Raising a lower bound one operator at a time: 9 electrons in 7 orbitals of the radical N=[C]Cl

The radical CHClN (SMILES N=[C]Cl). Bond lengths in Å: N–C 1.24; N–H 1.01. We keep 9 electrons in 7 localized ROHF/6-31G* orbitals of the doublet, and freeze the other 22. Filled in the mean field: 1 = σ(N–H), 2 = sp(N) − sp(C), 3 = p(Cl), 4 = π(N–C). Half filled: 5 = sp(N) + sp(C). Empty: 6 = π*(N–C), 7 = σ*(N–H).

Let a_p and b_p remove an up and a down electron from orbital p, and E_pq = a_p†a_q + b_p†b_q. Then H = Σ h_pq E_pq + ½ Σ (pq|rs) (E_pq E_rs − δ_qr E_ps) is defined by these rounded integrals, with h_pq = h_qp and (pq|rs) = (qp|rs) = (rs|pq). Any others are set to zero. That can drop small repulsion integrals, apart from their mean field, which we add to h. With that and the rounding, this H is only a model of the active space. Energies are in millihartree.
h11 = −4101, h22 = −3881, h33 = −2532, h44 = −3723, h55 = −3067, h66 = −3303, h77 = −2970, h12 = −110, h15 = 33, h17 = −558, h25 = −178, h27 = −33, h34 = −6, h36 = 210, h46 = −335, h57 = 20
(11|11) = 733, (11|22) = 506, (11|33) = 179, (11|44) = 464, (11|55) = 324, (11|66) = 423, (11|77) = 666, (22|22) = 620, (22|33) = 207, (22|44) = 492, (22|55) = 382, (22|66) = 467, (22|77) = 473, (33|33) = 517, (33|44) = 234, (33|55) = 282, (33|66) = 270, (33|77) = 169, (44|44) = 525, (44|55) = 393, (44|66) = 501, (44|77) = 425, (55|55) = 526, (55|66) = 447, (55|77) = 296, (66|66) = 529, (66|77) = 388, (77|77) = 666
(12|12) = 36, (14|14) = 25, (15|15) = 17, (16|16) = 20, (17|17) = 165, (24|24) = 31, (25|25) = 81, (26|26) = 36, (27|27) = 24, (34|34) = 6, (35|35) = 4, (36|36) = 21, (45|45) = 14, (46|46) = 145, (47|47) = 15, (56|56) = 31, (57|57) = 10, (67|67) = 14
(11|12) = 42, (11|15) = −55, (11|17) = 52, (11|25) = 69, (11|27) = 21, (11|34) = −21, (11|36) = −42, (11|46) = 127, (11|57) = 17, (22|12) = 21, (22|15) = −4, (22|17) = 124, (22|25) = 93, (22|27) = 14, (22|34) = −16, (22|36) = −44, (22|46) = 104, (33|12) = −10, (33|15) = 11, (33|17) = 23, (33|25) = −21, (33|27) = −5, (33|34) = 7, (33|36) = 50, (33|46) = −42, (33|57) = −11, (44|17) = 103, (44|25) = 31, (44|34) = −7, (44|36) = −47, (44|46) = 53, (44|57) = −9, (55|12) = −22, (55|15) = 29, (55|17) = 45, (55|25) = −72, (55|34) = 13, (55|36) = −30, (55|46) = −68, (55|57) = −19, (66|12) = −3, (66|15) = 11, (66|17) = 95, (66|27) = 4, (66|34) = 4, (66|36) = −46, (66|46) = −5, (66|57) = −12, (77|12) = 37, (77|15) = −52, (77|17) = 7, (77|25) = 69, (77|27) = 18, (77|34) = −20, (77|36) = −37, (77|46) = 121, (77|57) = 25
(12|17) = 5, (12|25) = 21, (12|27) = 24, (12|34) = −4, (12|46) = 24, (12|57) = 11, (13|14) = −4, (13|16) = −3, (14|16) = 20, (14|24) = 7, (14|26) = 12, (14|47) = 15, (14|56) = −4, (14|67) = 15, (15|17) = 7, (15|25) = −16, (15|27) = 4, (15|34) = 5, (15|46) = −25, (16|24) = 9, (16|26) = 12, (16|47) = 14, (16|67) = 15, (17|25) = 36, (17|27) = 9, (17|34) = −7, (17|36) = −11, (17|46) = 51, (17|57) = −24, (23|24) = −3, (23|26) = −5, (24|26) = 16, (24|47) = 6, (24|56) = 17, (24|67) = 7, (25|27) = 6, (25|34) = −13, (25|46) = 79, (25|57) = 7, (26|45) = 16, (26|47) = 8, (26|56) = −10, (26|67) = 11, (27|46) = 11, (27|57) = 7, (34|46) = −25, (35|56) = −3, (36|46) = −3, (45|56) = −15, (46|57) = 6, (47|67) = 14

E₀ is the lowest energy of this finite-basis H for 9 electrons with total spin 1/2. ⟨H⟩ is linear in the moments γ_pq = ⟨E_pq⟩ and Γ(pq|rs) = ⟨E_pq E_rs⟩ − δ_qr γ_ps, the spin-free one- and two-electron reduced density matrices (RDMs). As H is real, we can take the state to be real, with γ_pq = γ_qp and Γ(pq|rs) = Γ(rs|pq) = Γ(qp|sr). Minimizing ⟨H⟩ over all values of the moments that meet a chosen set of necessary conditions is a semidefinite program, and gives a lower bound (the variational 2-RDM method, or bootstrap).

Our operators are the excitations E_pq, the triplet excitations M_pq = √6 b_p†a_q, the singlet pairs S_pq = b_q a_p + b_p a_q, the triplet pairs T_pq = √6 a_q a_p, the hole pairs S† and T†, and c_p = √2 a_p and c†. The square roots only clear fractions. Averaging a state over all directions of its spin leaves γ and Γ unchanged, so we always do so, for trial states too. Then γ and Γ determine the averages of our operators' products. Normal ordering gives
⟨E_pq†E_rs⟩ = δ_pr γ_qs + Γ(qp|rs)
⟨M_pq†M_rs⟩ = 3δ_pr γ_qs − Γ(qp|rs) − 2Γ(qs|rp)
⟨S_pq†S_rs⟩ = Γ(pr|qs) + Γ(ps|qr)
For holes, add 2δ_pq w_rs + 2δ_rs w_pq − δ_ps w_rq − δ_rq w_ps to each Γ(pq|rs), where w = δ − γ.

The N-representability conditions that we impose are:
- Sum rules, two for the number of electrons and one for the total spin: Σ γ_pp = 9, Σ_r Γ(pq|rr) = 8γ_pq and Σ Γ(pq|qp) = −24.
- Box bounds: 0 ≤ γ_pp ≤ 2, 0 ≤ Γ(pp|qq) ≤ 4, and any other γ is within ±1 and Γ within ±2.
- ⟨A†A⟩ ≥ 0 for each single operator A above.
- The square O†O has ⟨O†O⟩ ≥ 0 for every real combination O of the operators in a chosen basis, so that their moment matrix ⟨A†B⟩ is positive semidefinite. It has a block for each type of operator, and the constant 1 counts as type E. Complete blocks give the P (S, T), Q (S†, T†) and G (E, M) conditions.

This H is small enough to diagonalize, so we do that first. To make a trial state, we take the main kets of the exact lowest state, and optimize and round their amplitudes. This trial state, which we don't normalize, gives an upper bound. In its kets, pq creates the singlet pair a_p†b_q† + a_q†b_p†, pp creates a_p†b_p†, and a lone p creates a_p†.
ψ = 200|11 22 33 44 5⟩ − 33|11 22 33 66 5⟩ + 18|11 33 46 55 2⟩ − 17|22 33 44 77 5⟩ + 11|11 22 33 45 6⟩ + 11|11 33 44 55 2⟩ − 7|11 33 44 66 5⟩ + 5|11 26 33 55 4⟩ − 5|11 33 44 66 2⟩ + 5|11 33 55 66 2⟩ + 4|17 33 44 55 2⟩ − 4|22 33 46 55 1⟩ + 3|11 22 33 46 5⟩ − 3|11 22 44 66 5⟩ + 3|14 22 33 67 5⟩ − 3|22 33 44 77 1⟩ + 3|22 33 66 77 5⟩ − 2|11 22 34 66 5⟩ − 2|11 33 44 77 5⟩ − 2|17 22 33 46 5⟩ + |11 24 33 67 5⟩ + |17 22 36 44 5⟩ − |17 33 55 66 2⟩ − |33 46 55 77 2⟩
Its energy is U ≈ −18428.028, and its correlation energy, counted from its first ket, is 60. The orbitals hold 1.98, 1.98, 2.00, 1.93, 1.02, 0.08 and 0.02 electrons, each rounded separately. By the gap we mean U minus the lower bound, and by a gain or loss a rise or fall of the lower bound. We also solve with complete blocks beforehand, and use that bound and E₀ to judge our progress and decide when to stop.

We start with the operators that come nearest to annihilating ψ, those whose ⟨A†A⟩ in ψ is under 0.7 times its average over all states with this number and spin:
Block E: all but the constant, E11, E22, E33, E44, E51, E52, E53, E54, E61, E62, E63, E64, E65, E71, E72, E73, E74 and E75
Block M: all but M51, M52, M53, M54, M55, M61, M62, M63, M64, M65, M71, M72, M73, M74 and M75
Block S: S16, S17, S26, S27, S36, S37, S46, S47, S55, S56, S57, S66, S67, S77
Block S†: all but S56†, S57†, S66†, S67† and S77†
Block T: T16, T17, T26, T27, T36, T37, T46, T47, T56, T57, T67
Block T†: all but T56†, T57† and T67†
Block c: c6, c7
Block c†: c1†, c2†, c3†, c4†
The bound is then −20757.

At each step we look for single operators or small groups that would rule out the current minimizer, and shortlist them, mainly by cheap estimates that use ψ. We try each candidate by solving again, and keep the one that raises the bound most per operator. Those that we show or work through are picked afterwards: the winner, and a sample that favours large gains and violations. Choices are made before rounding, and ties or very near ties are broken arbitrarily. Gains, losses and computed bounds follow from the rounded gaps, so a very small gain or loss shows as zero. Moments, matrix entries, weights and other diagnostics are each rounded from unrounded values, so they can disagree in the last digits, or show as zero when small. Numbers are computed in floating point unless they are called proved. Proved bounds are rounded outwards, and the windows between them come from the printed numbers, as do percentages. By the minimizer we mean the optimal moments, taken near their analytic centre if they aren't unique.

The dual solution is a certificate: it writes ⟨H⟩ as the bound plus nonnegative terms, such as weighted squares. A term's slack is its value in ψ, so the slacks add up to the gap and show where the bound, or ψ, falls short. In a tight certificate, an operator's square can therefore have a large weight only if the operator nearly annihilates ψ. A certificate's split into squares isn't unique, so squares that we quote in different places can come from different splits. In tables, O combines the new operators, and perhaps some already in the basis, so that its square has a negative average at the minimizer.

Step 1. The gap is 2329. We try 30 candidates, and show 9.
Slack in each block or other part of the certificate, leaving out any that rounds to zero: box bounds 2260, E 32, M 9, S 4, S† 13, T 1, T† 10.
Terms with most slack, taking at most one from each block: 165(2 + Γ(17|17)) has 303; 158(2 + Γ(25|46)) has 293; 145(2 + Γ(46|46)) has 245.
The off-diagonal moments that lower the minimizer's energy most, relative to ψ, are Γ(11|46) = −1.86 (−0.02 in ψ; coefficient 254 in ⟨H⟩, counting every term with this moment), Γ(22|46) = −2 (−0.03 in ψ; coefficient 208 in ⟨H⟩) and Γ(17|17) = −2 (−0.17 in ψ; coefficient 165 in ⟨H⟩).
add | O | ⟨O†O⟩ | in ψ | gain
E64 | E64 − 0.9 E36 + 0.9 E57 | −5.8 | 1.9 | 841
E71 | E36 − E71 + 0.9 E57 | −5.9 | 1.9 | 747
M62 | M62 − 0.8 M26 − 0.8 M47 | −16 | 5.4 | 394
M71 | M71 − 0.9 M15 + 0.9 M57 | −16 | 5.9 | 480
M72 | M72 − 0.9 M15 − 0.9 M57 | −17 | 5.8 | 242
S11, S12, S22 | S57 + S77 + 0.8 S12 + 0.7 S11 + 0.7 S22 | −31 | 4.6 | 542
S24 | S56 + 0.8 S24 | −5.5 | 1.1 | 192
S57† | S57† + 0.8 S11† + 0.8 S12† | −12 | 1.0 | 124
S77† | S22† + S77† + 0.9 S25† | −12 | 3.9 | 519
We keep E64, which moves an electron from π(N–C) to π*(N–C).

Step 2. The gap is 1488. We try 28 candidates, and show 11.
(a) The minimizer has Γ(27|57) = −2 (0.00 in ψ; coefficient 14 in ⟨H⟩), γ22 = 1.20, γ77 = 0.31, Γ(27|72) = 0.01 and Γ(57|75) = −0.25. For O = E57 + 0.8 E72,
⟨O†O⟩ = [γ77 + Γ(57|75)] + 0.64[γ22 + Γ(27|72)] + 1.6Γ(27|57) = 0.06 + 0.77 − 3.20 = −2.37, against 1.3 in ψ.
Adding E72 would constrain Γ(27|27), Γ(17|27), Γ(27|57), Γ(25|27) and Γ(15|27), whose box-bound terms have slack 48 + 36 + 28 + 24 + 16 = 152. It gains 143.
(b) The minimizer has Γ(17|36) = 2 (0.02 in ψ; coefficient −22 in ⟨H⟩), Γ(17|57) = 2 (0.01 in ψ; coefficient −48 in ⟨H⟩), γ11 = 1.71, γ66 = 0.49, Γ(17|71) = −0.04, Γ(36|63) = −0.49 and Γ(36|75) = 0.00. For O = E36 − E71 + 0.9 E57,
⟨O†O⟩ = [γ66 + Γ(36|63)] + [γ11 + Γ(17|71)] + 0.81[γ77 + Γ(57|75)] − 2Γ(17|36) + 1.8Γ(36|75) − 1.8Γ(17|57) = 0.00 + 1.67 + 0.05 − 4.00 + 0.00 − 3.60 = −5.88, against 1.9 in ψ.
Adding E71 would constrain Γ(17|17), Γ(17|25), Γ(17|57), Γ(17|36) and 2 more, whose box-bound terms have slack 303 + 141 + 95 + 44 + 64 = 647. It gains 563.
(c) The minimizer has Γ(15|17) = −2 (0.00 in ψ; coefficient 14 in ⟨H⟩) and Γ(17|57) = 2 (0.01 in ψ; coefficient −48 in ⟨H⟩). For A = M71, B = M15 and C = M57,
⟨A†A⟩ = 3γ11 − 2Γ(11|77) − Γ(17|71) = 5.03
⟨A†B⟩ = −3Γ(15|17) = 6, ⟨B†B⟩ = 3γ55 − 2Γ(11|55) − Γ(15|51) = 0.27
⟨A†C⟩ = −3Γ(17|57) = −6, ⟨B†C⟩ = −3Γ(15|75) = −0.01, ⟨C†C⟩ = 3γ77 − 2Γ(55|77) − Γ(57|75) = 0.16
So O = A − 0.9B + 0.9C has ⟨O†O⟩ = −16, against 5.9 in ψ.
Adding M71 would constrain Γ(17|17), Γ(17|25), Γ(17|57), Γ(16|47) and 4 more, whose box-bound terms have slack 303 + 141 + 95 + 56 + 124 = 719. It gains 452.
Gains from other candidates: M51 → 119; M72 → 226; S11 → 299; S12 → 117; S24 → 129; S56† → 203; S57† → 129; S77† → 525.
We keep E71, which moves an electron from σ(N–H) to σ*(N–H). The new certificate has E71 in the square of E17 + 0.64 E71 + 0.44 E25 + 0.42 E64 + …, with weight 128, and its cross terms with E71 supply all of the coefficient 165 of Γ(17|17) in ⟨H⟩.

Step 3. The gap is 925. We try 26 candidates, and show 7.
Terms with most slack: the square of E64 + 0.93 E25 + 0.78 E46 + 0.72 E17 + … with weight 79 has 142; 36(2 + Γ(26|26)) has 70; 32(2 + Γ(26|45)) has 65.
Off the diagonal, the energy is lowered most by Γ(11|46) = −1.64 (−0.02 in ψ; coefficient 254 in ⟨H⟩), Γ(22|46) = −2 (−0.03 in ψ; coefficient 208 in ⟨H⟩), Γ(11|25) = −2 (−0.09 in ψ; coefficient 138 in ⟨H⟩) and Γ(17|22) = −0.92 (0.00 in ψ; coefficient 248 in ⟨H⟩).
The minimizer has Γ(22|46) = −2 (−0.03 in ψ; coefficient 208 in ⟨H⟩) and Γ(22|25) = −1.07 (−0.04 in ψ; coefficient 186 in ⟨H⟩). For A = E22, B = E25 and C = E64,
⟨A†A⟩ = γ22 + Γ(22|22) = 1.88
⟨A†B⟩ = γ25 + Γ(22|25) = −1.96, ⟨B†B⟩ = γ55 + Γ(25|52) = 0.92
⟨A†C⟩ = Γ(22|46) = −2, ⟨B†C⟩ = Γ(25|46) = −1.01, ⟨C†C⟩ = γ44 + Γ(46|64) = 1.51
So O = A + B + 0.9C has ⟨O†O⟩ = −5.3, against 5.0 in ψ.
Adding E22 would constrain Γ(22|46), whose box-bound term has slack 28. It gains 198.
Other candidates:
add | O | ⟨O†O⟩ | in ψ | gain
1 | E25 + 0.7 E64 + 0.9 | −1.4 | 1.5 | 196
E54 | E26 + 0.9 E54 | −3.0 | 0.85 | 121
E62 | E62 + 0.8 E16 + 0.8 E47 | −5.4 | 1.9 | 278
E72 | E72 + 0.9 E57 + 0.8 E15 | −5.4 | 2.0 | 106
M62 | M62 − 0.8 M16 − 0.8 M26 | −16 | 5.4 | 309
S66† | S66† + 0.9 S11† + 0.9 S33† | −12 | 3.7 | 262
We keep M62, which moves an electron from sp(N) − sp(C) to π*(N–C) and flips its spin.

Step 4. The gap is 616. We try 29 candidates, and show 10.
Terms with most slack: the square of E17 + 0.88 E46 + 0.71 E25 + 0.64 E71 + … with weight 87 has 82; the square of M45 + 0.99 M42 − 0.84 M62 + 0.5 M47 + … with weight 19 has 72.
(a) The minimizer has Γ(16|16) = −2 (0.00 in ψ; coefficient 20 in ⟨H⟩), γ11 = 1.73, γ66 = 0.43, Γ(11|66) = 0.65 and Γ(16|61) = −0.32. For O = M16 − 0.7 M61,
⟨O†O⟩ = [3γ66 − 2Γ(11|66) − Γ(16|61)] + 0.49[3γ11 − 2Γ(11|66) − Γ(16|61)] + 4.2Γ(16|16) = 0.31 + 2.06 − 8.40 = −6.03, against 2.8 in ψ.
Adding M61 would constrain Γ(16|47) and Γ(16|16), whose box-bound terms have slack 56 + 40 = 96. It gains 70.
(b) The minimizer has Γ(25|27) = −2 (0.00 in ψ; coefficient 12 in ⟨H⟩), γ22 = 1.70, γ77 = 0.27, Γ(22|55) = 2.27, Γ(22|77) = 0.17, Γ(25|52) = −0.87 and Γ(27|72) = −0.14. For O = M27 − 0.9 M52,
⟨O†O⟩ = [3γ77 − 2Γ(22|77) − Γ(27|72)] + 0.81[3γ22 − 2Γ(22|55) − Γ(25|52)] + 5.4Γ(25|27) = 0.61 + 1.16 − 10.80 = −9.03, against 2.4 in ψ.
Adding M52 would constrain Γ(25|57), Γ(25|27) and Γ(15|27), whose box-bound terms have slack 28 + 24 + 16 = 68. It gains 85.
(c) The minimizer has Γ(27|57) = −2 (0.00 in ψ; coefficient 14 in ⟨H⟩) and Γ(27|27) = −2 (−0.02 in ψ; coefficient 24 in ⟨H⟩). For A = S77†, B = S22† and C = S25†,
⟨A†A⟩ = 4 − 4γ77 + 2Γ(77|77) = 3.13
⟨A†B⟩ = 2Γ(27|27) = −4, ⟨B†B⟩ = 4 − 4γ22 + 2Γ(22|22) = 0.15
⟨A†C⟩ = 2Γ(27|57) = −4, ⟨B†C⟩ = −2γ25 + 2Γ(22|25) = −0.22, ⟨C†C⟩ = 2 − γ22 − γ55 + Γ(22|55) + Γ(25|52) = 0.37
So O = A + 0.9B + 0.9C has ⟨O†O⟩ = −11, against 3.9 in ψ.
Adding S77† would constrain Γ(27|27), Γ(47|47) and Γ(27|57), whose box-bound terms have slack 48 + 30 + 28 = 106. It gains 156.
Gains from other candidates: the constant → 120; E72 → 107; M63 → 41; M72 → 103; M75 → 41; S57† → 89; S66† → 96.
We keep S77†, which puts a singlet pair into σ*(N–H). The new certificate has S77† in the square of S11† + 0.27 S77† − 0.21 S15† + 0.21 S22† + …, with weight 106, and its cross terms with S77† supply all of the coefficient 24 of Γ(27|27) in ⟨H⟩.

Step 5. The gap is 460. We try 27 candidates, and show 14.
Slack by part: box bounds 275, E 88, M 63, S 6, S† 24, T† 4.
Terms with most slack: the square of E46 + 0.71 E25 + 0.65 E64 + 0.54 E77 + … with weight 107 has 60; the square of M45 + 0.82 M42 − 0.69 M62 + 0.5 M47 + … with weight 23 has 58; 30(2 − Γ(45|56)) has 57.
(a) The minimizer has Γ(35|56) = 2 (0.00 in ψ; coefficient −6 in ⟨H⟩) and Γ(45|56) = 2 (0.09 in ψ; coefficient −30 in ⟨H⟩). For A = M55, B = M36 and C = M46,
⟨A†A⟩ = 3γ55 − 3Γ(55|55) = 1.82
⟨A†B⟩ = −2Γ(35|56) − Γ(36|55) = −3.99, ⟨B†B⟩ = 3γ66 − 2Γ(33|66) − Γ(36|63) = 0.01
⟨A†C⟩ = −2Γ(45|56) − Γ(46|55) = −4.26, ⟨B†C⟩ = −2Γ(34|66) − Γ(36|64) = −0.03, ⟨C†C⟩ = 3γ66 − 2Γ(44|66) − Γ(46|64) = 0.49
So O = A + 0.8B + 0.8C has ⟨O†O⟩ = −11, against 2.8 in ψ.
Adding M55 would constrain Γ(45|56), Γ(25|57) and Γ(35|56), whose box-bound terms have slack 57 + 28 + 12 = 97. It gains 108.
(b) The minimizer has Γ(25|27) = −2 (0.00 in ψ; coefficient 12 in ⟨H⟩), γ22 = 1.77, γ55 = 1.25, γ77 = 0.19, Γ(22|22) = 1.59, Γ(55|77) = 0.34 and Γ(57|75) = −0.17. For O = S22† + 0.9 S57†,
⟨O†O⟩ = [4 − 4γ22 + 2Γ(22|22)] + 0.81[2 − γ55 − γ77 + Γ(55|77) + Γ(57|75)] + 3.6Γ(25|27) = 0.10 + 0.59 − 7.20 = −6.51, against 0.79 in ψ.
Adding S57† would constrain Γ(25|57), Γ(25|27) and Γ(15|27), whose box-bound terms have slack 28 + 24 + 16 = 68. It gains 81.
Gains from other candidates: the constant → 88; E22 → 90; E54 → 65; E61 → 93; M52 → 80; M54 → 80; M61 → 62; M72 → 40; S45 → 63; S56† → 100; S66† → 92; T35 and T45 → 22.
We keep M55, which flips the spin in sp(N) + sp(C). The new certificate has M55 in the square of M46 − 0.71 M25 − 0.64 M66 + 0.6 M55 + …, with weight 12, and its cross terms with M55 supply all of the coefficient −30 of Γ(45|56) in ⟨H⟩.

Step 6. The gap is 352. We try 25 candidates, and show 7.
Off the diagonal, the energy is lowered most by Γ(11|46) = −0.79 (−0.02 in ψ; coefficient 254 in ⟨H⟩), Γ(22|46) = −0.83 (−0.03 in ψ; coefficient 208 in ⟨H⟩), Γ(16|47) = −2 (−0.01 in ψ; coefficient 28 in ⟨H⟩) and Γ(46|46) = −0.65 (−0.31 in ψ; coefficient 145 in ⟨H⟩).
add | O | ⟨O†O⟩ | in ψ | gain
E61 | E47 + 0.7 E61 | −2.0 | 0.92 | 92
M52 | M27 − 0.9 M52 | −8.7 | 2.4 | 45
M61 | M16 − 0.7 M61 | −5.9 | 2.8 | 68
M64 | M17 − 0.6 M64 | −2.7 | 2.0 | 63
S11 | S66 + 0.7 S11 | −3.3 | 2.1 | 39
S66† | S33† + 0.7 S66† | −4.0 | 1.8 | 96
S67† | S14† + 0.7 S67† | −2.0 | 0.83 | 52
We keep S66†, which puts a singlet pair into π*(N–C). The new certificate has S66† in the square of S55† + 0.77 S44† + 0.74 S22† + 0.7 S33† + 0.36 S66† + …, with weight 21, and its cross terms with S66† supply all of the coefficient 21 of Γ(36|36) in ⟨H⟩.

Step 7. The gap is 256.0. We try 24 candidates, and show 7.
Terms with most slack: 28(2 + Γ(16|47)) has 56; the square of E46 + 0.91 E25 + 0.63 E64 + 0.57 E17 + … with weight 89 has 48.
Off the diagonal, the energy is lowered most by Γ(11|46) = −0.76 (−0.02 in ψ; coefficient 254 in ⟨H⟩), Γ(22|46) = −0.79 (−0.03 in ψ; coefficient 208 in ⟨H⟩), Γ(16|47) = −2 (−0.01 in ψ; coefficient 28 in ⟨H⟩) and Γ(17|22) = −0.18 (0.00 in ψ; coefficient 248 in ⟨H⟩).
add | O | ⟨O†O⟩ | in ψ | gain
E11 | E46 + 0.7 E11 − 0.7 E55 + 0.5 E64 | −1.3 | 0.69 | 73.1
E33 | E46 − 0.8 E55 + 0.6 E33 + 0.4 E64 | −1.0 | 0.27 | 56.4
E61 | E47 + 0.7 E61 | −2.0 | 0.92 | 52.4
M52 | M27 − 0.9 M52 | −8.8 | 2.4 | 46.8
M72 | M25 − 0.7 M72 | −5.5 | 2.9 | 40.3
S14 | S67 + 0.7 S14 | −2.0 | 0.83 | 49.4
S57† | S22† + 0.9 S57† | −6.5 | 0.79 | 48.4
We keep E11, which counts the electrons in σ(N–H). The sum E11 + E77 counts the electrons in σ(N–H) and σ*(N–H) together, and that number fluctuates much less than its parts: its variance is 0.0014 in ψ, against 0.032 for E11 alone. The new certificate has E11 in the square of E46 + 0.71 E25 + 0.6 E77 + 0.42 E64 + 0.31 E11 + …, with weight 136, and its cross terms with E11 supply 121 of the coefficient 254 of Γ(11|46) in ⟨H⟩.

Step 8. The gap is 182.9. We try 24 candidates, and show 9.
(a) The minimizer has Γ(25|27) = −2 (0.00 in ψ; coefficient 12 in ⟨H⟩), γ22 = 1.93, γ55 = 1.11, Γ(22|55) = 2.13, Γ(22|77) = 0.05, Γ(25|52) = −1.02 and Γ(27|72) = −0.03. For O = M25 − 0.6 M72,
⟨O†O⟩ = [3γ55 − 2Γ(22|55) − Γ(25|52)] + 0.36[3γ22 − 2Γ(22|77) − Γ(27|72)] + 3.6Γ(25|27) = 0.09 + 2.06 − 7.20 = −5.05, against 2.2 in ψ.
Adding M72 would constrain Γ(25|27) and Γ(15|27), whose box-bound terms have slack 24 + 16 = 40. It gains 41.9.
(b) The minimizer has Γ(15|27) = −2 (0.02 in ψ; coefficient 8 in ⟨H⟩), γ11 = 1.96, Γ(11|77) = 0.01, Γ(17|25) = −0.32 and Γ(17|71) = 0.00. For O = M25 − 0.5 M71,
⟨O†O⟩ = [3γ55 − 2Γ(22|55) − Γ(25|52)] + 0.25[3γ11 − 2Γ(11|77) − Γ(17|71)] + [2Γ(15|27) + Γ(17|25)] = 0.09 + 1.47 − 4.32 = −2.76, against 1.5 in ψ.
Adding M71 would constrain Γ(16|47) and Γ(15|27), whose box-bound terms have slack 56 + 16 = 72. It gains 65.6.
(c) The minimizer has γ77 = 0.05, Γ(22|22) = 1.88, Γ(55|77) = 0.06 and Γ(57|75) = −0.02. For O = S22† + 0.9 S57†,
⟨O†O⟩ = [4 − 4γ22 + 2Γ(22|22)] + 0.81[2 − γ55 − γ77 + Γ(55|77) + Γ(57|75)] + 3.6Γ(25|27) = 0.04 + 0.71 − 7.20 = −6.45, against 0.79 in ψ.
Adding S57† would constrain Γ(25|27) and Γ(15|27), whose box-bound terms have slack 24 + 16 = 40. It gains 43.0.
Gains from other candidates: E74 → 54.8; M52 → 50.7; M64 → 64.2; S22 → 22.1; S24 → 14.7; S67† → 56.0.
We keep M71, which moves an electron from σ(N–H) to σ*(N–H) and flips its spin. The new certificate has M71 in the square of M46 + 0.93 M17 − 0.46 M57 − 0.34 M71 + …, with weight 20, and its cross terms with M71 supply all of the coefficient 28 of Γ(16|47) in ⟨H⟩.

Step 9. The gap is 117.3. We try 26 candidates, and show 11.
Terms with most slack: the square of M45 + 0.47 M47 − 0.34 M62 + 0.18 M16 + … with weight 47 has 28; 12(2 + Γ(25|27)) has 24; the square of E46 + 0.87 E25 − 0.55 E55 + 0.46 E17 + … with weight 131 has 19.
(a) The minimizer has Γ(25|27) = −2 (0.00 in ψ; coefficient 12 in ⟨H⟩), γ22 = 1.94, γ55 = 1.11, Γ(22|55) = 2.14, Γ(22|77) = 0.04, Γ(25|52) = −1.01 and Γ(27|72) = −0.02. For O = M25 − 0.6 M72,
⟨O†O⟩ = [3γ55 − 2Γ(22|55) − Γ(25|52)] + 0.36[3γ22 − 2Γ(22|77) − Γ(27|72)] + 3.6Γ(25|27) = 0.06 + 2.07 − 7.20 = −5.07, against 2.2 in ψ.
Adding M72 gains 26.2.
(b) The minimizer has γ77 = 0.05. For O = M27 − 0.8 M52,
⟨O†O⟩ = [3γ77 − 2Γ(22|77) − Γ(27|72)] + 0.64[3γ22 − 2Γ(22|55) − Γ(25|52)] + 4.8Γ(25|27) = 0.09 + 1.63 − 9.60 = −7.88, against 1.9 in ψ.
Adding M52 gains 37.1.
(c) The minimizer has Γ(22|22) = 1.89, Γ(55|77) = 0.06 and Γ(57|75) = −0.03. For O = S22† + 0.9 S57†,
⟨O†O⟩ = [4 − 4γ22 + 2Γ(22|22)] + 0.81[2 − γ55 − γ77 + Γ(55|77) + Γ(57|75)] + 3.6Γ(25|27) = 0.02 + 0.70 − 7.20 = −6.48, against 0.79 in ψ.
Adding S57† gains 25.8.
Gains from other candidates: E52 → 32.9; E61 → 4.9; E72 → 23.4; M64 → 21.4; M74 → 3.4; S22 → 22.5; S24 → 17.9; T56† → 3.7.
We keep M52, which moves an electron from sp(N) − sp(C) to sp(N) + sp(C) and flips its spin.

If a square averages to −v at the minimizer, forcing it up to zero should raise the bound by about kv²/2, where k is its stiffness. A new operator often gains more than that, since it allows other squares too. One extra solve gives the stiffness of every square: 1/k = gᵀ(∇²Φ)⁻¹g, where g is the gradient of that average with respect to the independent moments, and Φ = −μ Σ log det is the interior-point solver's barrier, summed over the blocks and scalar inequalities, at the central path's point with μ = gap/200. These estimates can be a poor guide, so we leave them out at steps where box bounds account for much of the gap, and out of a step's table, or its set of worked examples, if that has an estimate far above the gap.

Step 10. The gap is 80.2. We try 25 candidates, and show 11.
(a) The minimizer has Γ(26|47) = −0.66 (−0.01 in ψ; coefficient 16 in ⟨H⟩) and Γ(22|44) = 3.57 (3.83 in ψ). For A = S24† and B = S67†,
⟨A†A⟩ = 2 − γ22 − γ44 + Γ(22|44) + Γ(24|42) = 0.01
⟨A†B⟩ = Γ(26|47) + Γ(27|46) = −0.56, ⟨B†B⟩ = 2 − γ66 − γ77 + Γ(66|77) + Γ(67|76) = 1.85
So O = A + 0.3B has ⟨O†O⟩ = −0.16, against 0.17 in ψ.
Adding S67† would give the enlarged matrix the lowest eigenvalue −0.23, whose eigenvector's square has stiffness 23, which suggests a gain of 0.6. It gains 6.4.
(b) The minimizer has Γ(25|46) = −0.47 (−0.15 in ψ; coefficient 158 in ⟨H⟩), Γ(17|25) = −0.32 (−0.04 in ψ; coefficient 72 in ⟨H⟩), γ22 = 1.89, γ66 = 0.15, γ77 = 0.05, Γ(17|64) = 0.02, Γ(17|71) = −0.01, Γ(25|52) = −0.90 and Γ(46|64) = −0.05. For O = E46 + 0.9 E17 + 0.6 E52,
⟨O†O⟩ = [γ66 + Γ(46|64)] + 0.81[γ77 + Γ(17|71)] + 0.36[γ22 + Γ(25|52)] + 1.8Γ(17|64) + 1.2Γ(25|46) + 1.08Γ(17|25) = 0.10 + 0.03 + 0.36 + 0.04 − 0.56 − 0.35 = −0.38, against 0.27 in ψ.
Adding E52 would give eigenvalue −0.27 and stiffness 340, so we expect 12. It gains 23.0.
(c) The minimizer has Γ(26|47) = −0.66 (−0.01 in ψ; coefficient 16 in ⟨H⟩). For A = M27, B = M46 and C = M64,
⟨A†A⟩ = 3γ77 − 2Γ(22|77) − Γ(27|72) = 0.10
⟨A†B⟩ = −2Γ(24|67) − Γ(27|64) = 0.01, ⟨B†B⟩ = 3γ66 − 2Γ(44|66) − Γ(46|64) = 0.32
⟨A†C⟩ = −2Γ(26|47) − Γ(27|46) = 1.22, ⟨B†C⟩ = −3Γ(46|46) = 1.15, ⟨C†C⟩ = 3γ44 − 2Γ(44|66) − Γ(46|64) = 5.54
So O = A + 0.6B − 0.3C has ⟨O†O⟩ = −0.42, against 0.23 in ψ.
Adding M64 would give eigenvalue −0.56 and stiffness 12, so we expect 1.9. It gains 11.2.
Gains from other candidates: E44 → 1.8; E61 → 2.7; E74 → 6.7; M72 → 4.8; M74 → 2.2; S24 → 5.2; T57† → 4.4; T67† → 1.9.
We keep E52, which moves an electron from sp(N) − sp(C) to sp(N) + sp(C).

Step 11. The gap is 57.2. We try 24 candidates.
Slack by part: E 19, M 27, S 1, S† 7, T† 3.
Terms with most slack: the square of M46 + 0.42 M17 − 0.29 M57 − 0.21 M71 + … with weight 35 has 16; the square of E46 − 0.63 E15 + 0.62 E77 + 0.6 E25 + … with weight 120 has 10; the square of S11† + 0.58 S22† + 0.45 S44† − 0.4 S17† + … with weight 59 has 3.5.
Off the diagonal, the energy is lowered most by Γ(46|46) = −0.44 (−0.31 in ψ; coefficient 145 in ⟨H⟩), Γ(17|17) = −0.25 (−0.17 in ψ; coefficient 165 in ⟨H⟩), Γ(15|46) = 0.29 (0.04 in ψ; coefficient −50 in ⟨H⟩) and γ25 = −0.009 (−0.043 in ψ; coefficient −356 in ⟨H⟩).
As a check, we then solve for each operator not yet in block E, with these gains: the constant → 4.0; E22 → 1.1; E33 → 3.4; E44 → 3.8; E51 → 4.6; E53 → 0.0; E54 → 5.0; E61 → 2.3; E62 → 5.6; E63 → 0.8; E65 → 1.7; E72 → 0.6; E73 → 0.0; E74 → 8.0; E75 → 1.0.
And for each not yet in block M: M51 → 0.1; M53 → 0.0; M54 → 3.1; M61 → 2.7; M63 → 0.1; M64 → 15.1; M65 → 0.7; M72 → 4.6; M73 → 0.1; M74 → 4.4; M75 → 1.1.
And for each not yet in block S: S11 → 1.3; S12 → 0.0; S13 → 0.0; S14 → 0.8; S15 → 0.5; S22 → 0.0; S23 → 0.0; S24 → 5.4; S25 → 0.3; S33 → 0.0; S34 → 0.0; S35 → 0.0; S44 → 1.5; S45 → 1.7.
The best of these is also the best of our candidates. We keep M64, which moves an electron from π(N–C) to π*(N–C) and flips its spin. To see why M46 and M64 go together, note that M46|11 22 33 66 5⟩ = −M64|11 22 33 44 5⟩. These kets have amplitudes −33 and 200 in ψ, so they cancel in M46 − 0.17 M64. Its square averages to 0.020 in ψ, against 0.17 for M46 alone. The new certificate has M64 in the square of M46 + 0.64 M17 + 0.45 M27 − 0.21 M64 + …, with weight 29, and its cross terms with M64 supply 37 of the coefficient 145 of Γ(46|46) in ⟨H⟩.

Step 12. The gap is 42.1. We try 24 candidates, and show 11.
(a) The minimizer has Γ(45|56) = 0.30 (0.09 in ψ; coefficient −30 in ⟨H⟩), Γ(56|65) = −0.08 (−0.04 in ψ; coefficient 31 in ⟨H⟩), Γ(44|55) = 1.99, Γ(45|54) = −1.02, Γ(46|55) = 0.03 and Γ(55|66) = 0.10. For O = S56 − 0.3 S45,
⟨O†O⟩ = [Γ(55|66) + Γ(56|65)] + 0.09[Γ(44|55) + Γ(45|54)] − 0.6[Γ(45|56) + Γ(46|55)] = 0.020 + 0.087 − 0.198 = −0.091, against 0.080 in ψ.
Adding S45 would give eigenvalue −0.093 and stiffness 230, so we expect 1.0. It gains 1.5.
(b) The minimizer has Γ(15|46) = 0.33 (0.04 in ψ; coefficient −50 in ⟨H⟩). For A = E46, B = E51 and C = E52,
⟨A†A⟩ = γ66 + Γ(46|64) = 0.107
⟨A†B⟩ = Γ(15|46) = 0.33, ⟨B†B⟩ = γ11 + Γ(15|51) = 0.97
⟨A†C⟩ = Γ(25|46) = −0.22, ⟨B†C⟩ = γ12 + Γ(15|52) = −0.02, ⟨C†C⟩ = γ22 + Γ(25|52) = 0.96
So O = A − 0.3B + 0.2C has ⟨O†O⟩ = −0.051, against 0.13 in ψ.
Adding E51 would give eigenvalue −0.090 and stiffness 200, so we expect 0.8. It gains 6.5.
(c) The minimizer has Γ(45|56) = 0.30 (0.09 in ψ; coefficient −30 in ⟨H⟩) and Γ(26|45) = −0.07 (0.04 in ψ; coefficient 32 in ⟨H⟩). For A = S24†, B = S45† and C = S56†,
⟨A†A⟩ = 2 − γ22 − γ44 + Γ(22|44) + Γ(24|42) = 0.01
⟨A†B⟩ = −γ25 + Γ(24|45) + Γ(25|44) = 0.00, ⟨B†B⟩ = 2 − γ44 − γ55 + Γ(44|55) + Γ(45|54) = 0.02
⟨A†C⟩ = Γ(25|46) + Γ(26|45) = −0.29, ⟨B†C⟩ = −γ46 + Γ(45|56) + Γ(46|55) = 0.32, ⟨C†C⟩ = 2 − γ55 − γ66 + Γ(55|66) + Γ(56|65) = 0.86
So O = A − B + 0.6C has ⟨O†O⟩ = −0.39, against 0.17 in ψ.
Adding S56† would give eigenvalue −0.18 and stiffness 260, so we expect 4.2. It gains 8.0.
Gains from other candidates: the constant → 4.8; E33 → 3.9; E44 → 6.4; E72 → 0.5; M54 → 4.9; M65 → 1.3; S11 → 1.9; S67† → 1.3.
We keep S56†, which puts a singlet pair into sp(N) + sp(C) and π*(N–C).

Steps 13 to 21, showing only what we keep:
step | gap | add | O | ⟨O†O⟩ | in ψ | gain
13 | 34.1 | E44 | E77 − 0.8 E66 + 0.7 E11 − 0.7 E44 | −0.091 | 0.010 | 4.3
14 | 29.77 | E51 | E46 − 0.2 E51 + 0.2 E52 + 0.1 E64 | −0.035 | 0.043 | 3.41
15 | 26.36 | E54 | E56 − 0.3 E54 | −0.061 | 0.072 | 2.77
16 | 23.59 | S67† | S14† + 0.7 S24† + 0.1 S67† | −0.030 | 0.0094 | 1.65
17 | 21.94 | E75 | E17 − 0.6 E27 − 0.3 E46 − 0.2 E75 + 0.1 E71 | −0.018 | 0.038 | 1.76
18 | 20.18 | E33 | E77 + 0.9 E11 − 0.7 E33 − 0.4 E55 − 0.2 E66 | −0.016 | 0.013 | 1.97
19 | 18.21 | E65 | E26 + 0.8 E45 − 0.2 E65 | −0.029 | 0.039 | 1.21
20 | 17.00 | E63 | E17 − E36 − 0.2 E46 + 0.14 E71 − 0.1 E63 | −0.0087 | 0.018 | 1.11
21 | 15.89 | S57† | S25† + 0.8 S22† + 0.1 S57† + 0.06 S77† | −0.011 | 0.023 | 0.53

With 21 operators added, the bound is −18443.39 and the gap is 15.36. We stop here to keep the program small.

To judge what completing one block would gain, we can add up kv²/2 over the negative eigenvectors that it would have at the last minimizer:
block | lowest eigenvalue | Σ kv²/2 | gain
E | −0.018 | 0.62 | 2.04
M | −0.030 | 0.44 | 1.32
S | −0.10 | 1.1 | 1.94
T | 0.0038 | 0 | 0.00
T† | −0.024 | 0.16 | 0.46
Completing every block, which gives all of P, Q and G, would leave a gap of 10.76. Adding the T1 and T2 conditions as well, ⟨O†O + OO†⟩ ≥ 0 for every cubic O, would leave 2.462.

To see which of the first 18 choices still matter, we take each out of the final basis in turn:
operators | gain when added | loss if removed now
E64 | 841 | 42.9
E71 | 563 | 12.31
M62 | 309 | 0.24
S77† | 156 | 78.9
M55 | 108 | 0.13
S66† | 96 | 48.1
E11 | 73.1 | 10.73
M71 | 65.6 | 2.44
M52 | 37.1 | 0.05
E52 | 23.0 | 19.4
M64 | 15.1 | 1.81
S56† | 8.0 | 2.99
E44 | 4.3 | 2.57
E51 | 3.41 | 3.73
E54 | 2.77 | 2.14
S67† | 1.65 | 1.79
E75 | 1.76 | 3.01
E33 | 1.97 | 1.10

A cheaper search takes the candidate with the highest score per operator at each step, without trying the others. Let −v be the lowest eigenvalue that the candidate's block would have at the minimizer, and s the average in ψ of that eigenvector's square. To offset the factors √6, we divide the violations in blocks M, T and T† by 3 before comparing them. From the same start, each score picks up to 13 operators, and stops sooner if it finds no candidate that fits. These are its picks, and the gap after each:
By the violation v: S66† → 1841; S77† → 1312; S57† → 1183; S67† → 1012; S56† → 795; E64 → 310; E71 → 139.8; E22 → 63.1; E52 → 39.2; E54 → 33.3; S44 → 32.3; S11 → 28.76; S15 → 27.05.
By the relative violation v/(v + s): S56† → 2093; S57† → 1980; S25 → 1916; S15 → 1831; E52 → 1488; S67† → 1306; S66† → 857; the constant → 805; E64 → 499; S77† → 91.2; S44 → 90.0; S11 → 84.5; E11 → 80.2.
By their product v²/(v + s): S66† → 1841; S77† → 1312; S57† → 1183; S56† → 966; S67† → 795; E64 → 310; E71 → 139.8; E22 → 63.1; E52 → 39.2; E54 → 33.3; S44 → 32.3; S11 → 28.76; S15 → 27.05.
The search above left 29.77 after 13 operators.

The sum-of-squares certificate for the conditions that we chose, rounded to rational numbers and verified in exact arithmetic, proves E₀ ≥ −18443.39. These are some of its main squares:
weight | operator | slack
425 | E17 − 0.13 E55 + 0.13 E11 + 0.12 E46 + … | 0.9
206 | E46 + 0.42 E25 − 0.36 E55 + 0.32 E77 + … | 1.8
147 | E77 + 0.86 E11 − 0.46 E33 − 0.37 E66 + … | 0.9
120 | S24† + 0.22 S14† + 0.13 S26† + 0.12 S56† + … | 0.5
95 | M17 + 0.58 M77 + 0.56 M11 − 0.13 M57 + … | 0.7
76 | S22† + 0.43 S25† + 0.3 S44† + 0.28 S12† + … | 1.2
Since E17 takes an electron from the nearly empty σ*(N–H), it nearly annihilates ψ, and its square averages to only 0.018 there.
Since E25 puts an electron into the nearly full sp(N) − sp(C), it nearly annihilates ψ, and its square averages to only 0.018 there.
The sum E11 + E77 counts the electrons in σ(N–H) and σ*(N–H) together, and that number fluctuates much less than its parts: its variance is 0.0014 in ψ, against 0.032 for E77 alone.

With the trial state, we have proved −18443.39 ≤ E₀ ≤ −18428.02, a window of 15.37, or 26% of ψ's correlation energy. Our earlier diagonalization gave E₀ ≈ −18429.45, so the lower bound is off by 13.94 and the upper by 1.43.